Heat-bath dynamics of sequences of 3 letters with forbidden neighbours

Each site of an infinite chain holds one of a, b, c. There may be no string bb, bc, cb or cc. All allowed configurations have equal weight. At rate 1 each site is redrawn given all the others. Bound the generator's gap Δ in equilibrium.

All bounds are rounded outwards (lower ones down, upper ones up). The percentage width comes from the printed bounds, as does the percentage after “at least”, which is rounded down.

Minus the generator is H = Σhᵢ, with projectors hᵢ = 1 − (conditional average over site i). In each context, with a dot for that site, the odds of a:b:c are
1:1:1 in a·a
Elsewhere its value is forced.
The moves connect all fillings of 2 or more sites, so only constants are invariant.

Path coupling gives Δ ≥ κ if a one-site difference between two copies always heals faster, by κ, than it spreads. The same update rule extends to forbidden configurations, so the copies may pass through those. The difference heals at rate 1, and spreads at the total variation by which it shifts a neighbour's law. When the site beyond is a, b, c, that is:
difference | either side | worst total
a/b | 2/3, 0, 0 | 4/3
a/c | 2/3, 0, 0 | 4/3
b/c | 0, 0, 0 | 0
So κ = 1 − 4/3 = −1/3, which fails.

H² is H plus anticommutators, and only nearby ones can be negative. They obey {hᵢ,hⱼ} ≥ −c(hᵢ + hⱼ), with c the largest canonical correlation below 1 between the two sites, given the rest. The leading cases, one for each nonzero value:
context | joint weights | c²
a··a | [[1,1,1], [1,0,0], [1,0,0]] | 4/9
So c ≤ 2/3: H² ≥ (1 − 2c)H has coefficient −1/3 and fails.

The transfer matrix on a, b, c is [[1,1,1], [1,0,0], [1,0,0]]. From (x + 1)x(x − 2) = 0 its top eigenvalue is 2, with eigenvector (2, 1, 1). So P(aa) = 1/3, P(ab) = 1/6, P(ac) = 1/6, P(ba) = 1/6, P(ca) = 1/6.

Upper bounds. A test function Σₓe^(ikx)uₓ gives Δ ≤ f/S, its Dirichlet form over its variance, per site. Below, [w] is 1 where the string w occurs and 0 elsewhere. For u = [a] at k = π, f sums probability × rate × |change|² over one direction of each move that contributes: (b→a) 1/6 × 1/3 × 1; (c→a) 1/6 × 1/3 × 1. S is the Fourier sum of the covariances at all distances. The best few distinct bounds from each length of string, with k the best multiple of π/2 or π/3 for each u:
u | mean | covariance at distance 0, 1, … | k | S | f | Δ ≤
[a] | 2/3 | 2/9, −1/9, 1/18 | π | 2/3 | 1/9 | 1/6
[b] | 1/6 | 5/36, −1/36, 1/72 | π | 1/4 | 1/9 | 4/9
[a] − [b] | 1/2 | 7/12, −1/4, 1/8 | π | 19/12 | 1/3 | 4/19
[b] − [c] | 0 | 1/3, 0, 0 | 0 | 1/3 | 1/3 | 1
[aa] | 1/3 | 2/9, 1/18, −1/36 | 2π/3 | 2/9 | 1/9 | 1/2
[ab] | 1/6 | 5/36, −1/36, 1/72 | π | 1/4 | 1/9 | 4/9
[aaa] | 1/6 | 5/36, 1/18, 1/72 | π | 1/12 | 1/18 | 2/3
[aba] | 1/6 | 5/36, −1/36, 1/72 | π | 1/4 | 1/9 | 4/9
Optimizing u on 2, 3, 4, 5, 6 sites (2, 6, 10, 22, 42 parameters, 0.06 s) gives Δ ≤ 1/6, 0.146150, 0.146150, 0.146150, 0.146150 at k = π.

Lower bounds. Let εₘ be the least nonzero level of m consecutive terms with the worst fixed boundary. Terms more than 1 apart commute, so their products are ≥ 0, and ‖h‖ ≤ 1. Squaring the block and adding its translates, as Knabe did, then gives Δ ≥ (mεₘ − 1)/(m − 1). Gosset and Mozgunov's weights j(m + 1 − j) on the terms give (75/77)(ε₈ − 1/15) at m = 8. A semidefinite program also finds a γ for which H² − γH splits into positive m-term pieces and positive distant products, so Δ ≥ γ.
m | largest matrix | εₘ ≥ | that boundary | Knabe | Gosset–Mozgunov | unknowns in the program | γ | seconds
2 | 5 | 1/3 | a…a | none | none | 3 | fails (≈ −0.33) | 0.01
3 | 11 | 0.2594 | a…a | none | none | 22 | 0.0817 | 0.04
4 | 21 | 0.2255 | a…a | none | 0.0303 | 107 | 0.146149 | 0.06
5 | 43 | 0.2040 | a…a | 0.005 | 0.0668 | – | not run | <0.01
6 | 85 | 0.1906 | a…a | 0.0287 | 0.0865 | – | not run | 0.01
7 | 171 | 0.1812 | a…a | 0.0447 | 0.0978 | – | not run | 0.03
8 | 341 | 0.1745 | a…a | 0.0565 | 0.105 | – | not run | 0.1

So 0.146149 ≤ Δ ≤ 0.146150, a width of under 0.001% of the upper bound. The level ε₈ exceeds Δ by at least 19%.